Lower bounds from smaller clusters, for charges (+3, +3, −2, −4) of masses (10, 1, 1, 1) in a plane

Four point charges move in a continuous plane, with H = Σ pᵢ²/2mᵢ + Σᵢ<ⱼ qᵢqⱼ/rᵢⱼ and ħ = 1. Particles 1 to 4 have charges +3, +3, −2, −4 and masses 10, 1, 1, 1. E is the bottom of the spectrum, at zero total momentum. Labels such as 13 name groups of particles. Bound E by splitting H.

Bounds are rounded outwards (lower ones down, upper ones up). Gaps, and percentages of them, come from the printed numbers.

If H is split into pieces, E is at least the sum of their ground energies. An attraction −g/r with kinetic energy νk²/2, where the momentum k is conjugate to the separation, has the ground energy −2g²/ν. An isolated pair has ν = 1/mᵢ + 1/mⱼ:
attracting pairs | g | ν | energy alone
13 | 6 | 1.1 | −65.45
14 | 12 | 1.1 | −261.8
23 | 6 | 2 | −36
24 | 12 | 2 | −144

Drop the repulsions (12, 34) and divide each particle's kinetic energy equally among its attractions. Rounded down, the pairs get ν₁₃ = ν₁₄ = 0.55; ν₂₃ = ν₂₄ = 1, so E ≥ −2[36/0.55 + 144/0.55 + 36/1 + 144/1] ≥ −1014.6. Better, particle 1 gives 0.33 to 13 and 0.67 to 14; 2 gives all to 24; 3 gives 0.48 to 13 and 0.52 to 23; 4 gives 0.97 to 14 and 0.03 to 24. Then ν₁₃ = 0.513; ν₁₄ = 1.037; ν₂₃ = 0.52; ν₂₄ = 1.03, and E ≥ −2[36/0.513 + 144/1.037 + 36/0.52 + 144/1.03] ≥ −836.2.

At zero total momentum p₁ can be eliminated, and any combination Σcₙpₙ with cⱼ − cᵢ = 1 (and c₁ = 0) is conjugate to the separation of i and j. A semidefinite program picks
k₁₃ = 0.18p₂ + p₃ + 0.06p₄, ν₁₃ = 0.762
k₁₄ = 0.37p₂ + 0.14p₃ + p₄, ν₁₄ = 0.977
k₂₃ = −0.44p₂ + 0.56p₃ − 0.06p₄, ν₂₃ = 0.921
k₂₄ = −0.72p₂ − 0.13p₃ + 0.28p₄, ν₂₄ = 1.468
To three decimals, Σνk² is 1.098p₂² + 1.095p₃² + 1.098p₄² + 0.196p₂·p₃ + 0.196p₂·p₄ + 0.196p₃·p₄, and twice the kinetic energy is 1.1p₂² + 1.1p₃² + 1.1p₄² + 0.2p₂·p₃ + 0.2p₂·p₄ + 0.2p₃·p₄. Unrounded, the latter minus the former is positive semidefinite. So E ≥ −2[36/0.762 + 144/0.977 + 36/0.921 + 144/1.468] ≥ −663.7.

A triple can also keep part of a repulsion. Each takes a positive part of the kinetic form, which fixes its three ν (rounded here, with their shares of the isolated values; the rest of each is spent in triples that lack that pair). Its energy is at least inf (hφ)/φ for its Hamiltonian h and any φ > 0 (Barta). Here log φ is a polynomial of 255 terms in compactified distances, and Bernstein expansions verify the infimum. With optimized shares:
134: potential −6/r₁₃ − 4.2/r₁₄ + 5.68/r₃₄, with ν₁₃ = 0.7489 (68%), ν₁₄ = 0.3649 (33%), ν₃₄ = 0.6671 (33%). Its pair 14 alone would have −96.68, and the triple is above −103.68.
234: potential −6/r₂₃ − 1.8/r₂₄ + 2.32/r₃₄, with ν₂₃ = 1.4680 (73%), ν₂₄ = 0.4346 (22%), ν₃₄ = 0.3419 (17%). Its pair 23 alone would have −49.05, and the triple is above −50.15.
124: potential −7.8/r₁₄ − 10.2/r₂₄ + 9/r₁₂, with ν₁₄ = 0.7329 (67%), ν₂₄ = 1.4722 (74%), ν₁₂ = 0.4442 (40%). Its pair 14 alone would have −166.0, and the triple is above −188.62.
No attraction goes to 123. So E ≥ −103.68 − 50.15 − 188.62 ≥ −342.5.

From above, 200 correlated Gaussians give E ≤ −315.9, in ball arithmetic. Relative to that energy:
pieces | E ≥ | gap | seconds
pairs, equal shares | −1014.6 | 221% | –
pairs, tuned shares | −836.2 | 165% | –
pairs, mixed momenta | −663.7 | 110% | 0.05
triples | −342.5 | 8.4% | 180
Thus −342.5 ≤ E ≤ −315.9, from the row for triples. Triples close 92% of the gap that pairs leave.

The rest is uncertified. The triples' own trial energies add up to −337.5, so up to about 19% of their gap comes from bounding them, and the rest from the splitting. With the repulsions dropped, the best triples would give about −635. In the Gaussian state the repulsion is 104 (12) and 70.1 (34), or 50% of the pairs' gap of 347.8. Each triple's mean in that state exceeds its bound. The last column is the loss, relative to |E|, of the best splitting without that triple and its copies.
triple | mean | excess, over all copies | loss without it
134 | −94.19 | 9.49 | 12%
234 | −41.94 | 8.21 | 4.9%
124 | −179.82 | 8.80 | 44%

The relaxations' optimal ⟨1/r⟩, beside the Gaussian state's:
pairs | coupling | pairs' optimum | triples' optimum | Gaussians
12 | +9 | dropped | 11 | 11.5
13 | −6 | 31.5 | 16 | 10.7
14 | −12 | 49.1 | 38 | 41.1
23 | −6 | 26.1 | 15 | 11.6
24 | −12 | 32.7 | 17 | 14.8
34 | +8 | dropped | 8.9 | 8.76